The order of the levels of a string-breaking potential for bottomonium

In the continuum in three dimensions, H = −0.2∇² + V(r), in GeV and GeV⁻¹, for two quarks of mass 5, with V(r) = −0.5/r + 4(1 − e^(−0.05r)). A level's label starts with its number of radial nodes plus one. In what order do the lowest levels come, and how short a proof does each step have?

Bounds are rounded outwards (lower ones down, upper ones up), and each staircase's heights away from the curve that it bounds, sometimes with an extra margin. Gaps between levels come from the printed numbers.

At a fixed energy ε, w = √r times the radial function obeys w″ = Qw in the variable ln r, with Q = (ℓ + ½)² + 5r²(V − ε). By Sturm's theorem its zeros count the sector's levels below ε, and raising Q can only remove zeros. So a staircase above Q can prove that one level is below ε, and a staircase below Q that the next is above. The table lists consecutive levels from a validated integration, with the running number of states, not counting spin. It then gives the gap to the next level, between the middles of their intervals and relative to the lower one's binding energy below V(∞) = 4, a separating ε, and the fewest steps found for the two staircases, with at most 60 each and round radii.

level | E between | states | gap | ε | steps
1s | −0.112 and −0.111 | 1 | 12% | 0.2 | 5 + 3
1p | 0.3657 and 0.3658 | 4 | 2.6% | 0.41 | 14 + 22
2s | 0.4600 and 0.4601 | 5 | 4.2% | 0.56 | 14 + 6
1d | 0.6085 and 0.6086 | 10 | 2.9% | 0.64 | 15 + 11
2p | 0.7073 and 0.7074 | 13 | 2.5% | 0.75 | 22 + 43
3s | 0.78804 and 0.78805 | 14 | 0.14% | – | none found
1f | 0.79261 and 0.79262 | 21 | 2.9% | 0.84 | 9 + 14
2d | 0.8841 and 0.8842 | 26 | 2.1% | 0.92 | 22 + 8
1g | 0.9481 and 0.9482 | 35 | – | – | –

Two of these pairs of staircases are written out below. On a step of height ±k², let a be k times its length in ln r. Then y = w′/w becomes k(y + k tanh a)/(k + y tanh a) for +k², and k(y − k tan a)/(k + y tan a) for −k². A finite first step starts w at y = k, and the last step adds a zero if it's entered with y < −k. A wall is an infinitely high step, which starts w at zero or ends the count. Each row gives the radius where a step ends, its height (proved in interval arithmetic), a, the new y and the zeros so far. The proof itself uses unrounded a and y.

For 1d < 0.64, Q = 6.25 − 2.5r + 16.8r² − 20r²e^(−0.05r), and a staircase above Q must give at least one zero:
r | height | a | y | zeros
0.82 | 6.26 | – | 2.502 | 0
1.15 | 2.59 | 0.5443 | 1.863 | 0
1.4 | 0.63 | 0.1561 | 1.457 | 0
1.6 | −0.87 | 0.1245 | 1.121 | 0
1.8 | −2 | 0.1666 | 0.7791 | 0
2.05 | −3.04 | 0.2268 | 0.3416 | 0
2.3 | −4.13 | 0.2338 | −0.1370 | 0
3 | −4.93 | 0.5900 | −1.693 | 0
3.3 | −3.71 | 0.1836 | −2.451 | 0
3.6 | −1.52 | 0.1073 | −3.288 | 0
3.9 | 1.73 | 0.1053 | −4.270 | 0
4.3 | 7.88 | 0.2741 | −5.931 | 0
4.9 | 21.52 | 0.6059 | −11.11 | 0
6.5 | 89.27 | 2.670 | 10.64 | 1
∞ | wall | – | – | 1

For 2p > 0.64, Q = 2.25 − 2.5r + 16.8r² − 20r²e^(−0.05r), and a staircase below Q must give at most one zero:
r | height | a | y | zeros
0.4 | 0.8 | – | 0.8944 | 0
0.6 | −0.19 | 0.1767 | 0.5976 | 0
0.79 | −1.24 | 0.3063 | 0.2098 | 0
0.99 | −2.42 | 0.3511 | −0.3430 | 0
1.2 | −3.69 | 0.3695 | −1.168 | 0
1.5 | −5.45 | 0.5209 | −3.517 | 0
3.6 | −9.42 | 2.687 | −1.293 | 1
4.2 | −5.53 | 0.3625 | −2.760 | 1
4.9 | 2.12 | 0.2244 | −4.194 | 1
7.6 | 17.51 | 1.837 | −4.567 | 1
∞ | 163.62 | – | k ≈ 12.79 | 1

For 1f < 0.84, Q = 12.25 − 2.5r + 15.8r² − 20r²e^(−0.05r), and a staircase above Q must give at least one zero:
r | height | a | y | zeros
1.45 | 12.26 | – | 3.501 | 0
1.95 | 2.74 | 0.4904 | 2.169 | 0
2.35 | −1.53 | 0.2308 | 1.330 | 0
2.75 | −4.57 | 0.3360 | 0.4793 | 0
4 | −6.94 | 0.9871 | −2.751 | 0
4.5 | −2.44 | 0.1840 | −4.526 | 0
5.2 | 9.5 | 0.4456 | −8.388 | 0
6.5 | 53.02 | 1.625 | 25.03 | 1
∞ | wall | – | – | 1

For 2d > 0.84, Q = 6.25 − 2.5r + 15.8r² − 20r²e^(−0.05r), and a staircase below Q must give at most one zero:
r | height | a | y | zeros
0.79 | 2.1 | – | 1.449 | 0
1.05 | 0.1 | 0.08997 | 1.047 | 0
1.25 | −1.6 | 0.2205 | 0.6439 | 0
1.45 | −3.3 | 0.2696 | 0.1293 | 0
1.6 | −4.6 | 0.2111 | −0.3262 | 0
1.8 | −6.3 | 0.2956 | −1.136 | 0
2 | −8 | 0.2980 | −2.286 | 0
2.3 | −10.3 | 0.4485 | −5.829 | 0
4.1 | −14.7 | 2.216 | −0.2450 | 1
4.6 | −12.3 | 0.4036 | −1.796 | 1
5 | −7.2 | 0.2237 | −2.839 | 1
5.5 | −0.7 | 0.07974 | −3.987 | 1
6.2 | 10.9 | 0.3955 | −5.030 | 1
∞ | 34.2 | – | k ≈ 5.848 | 1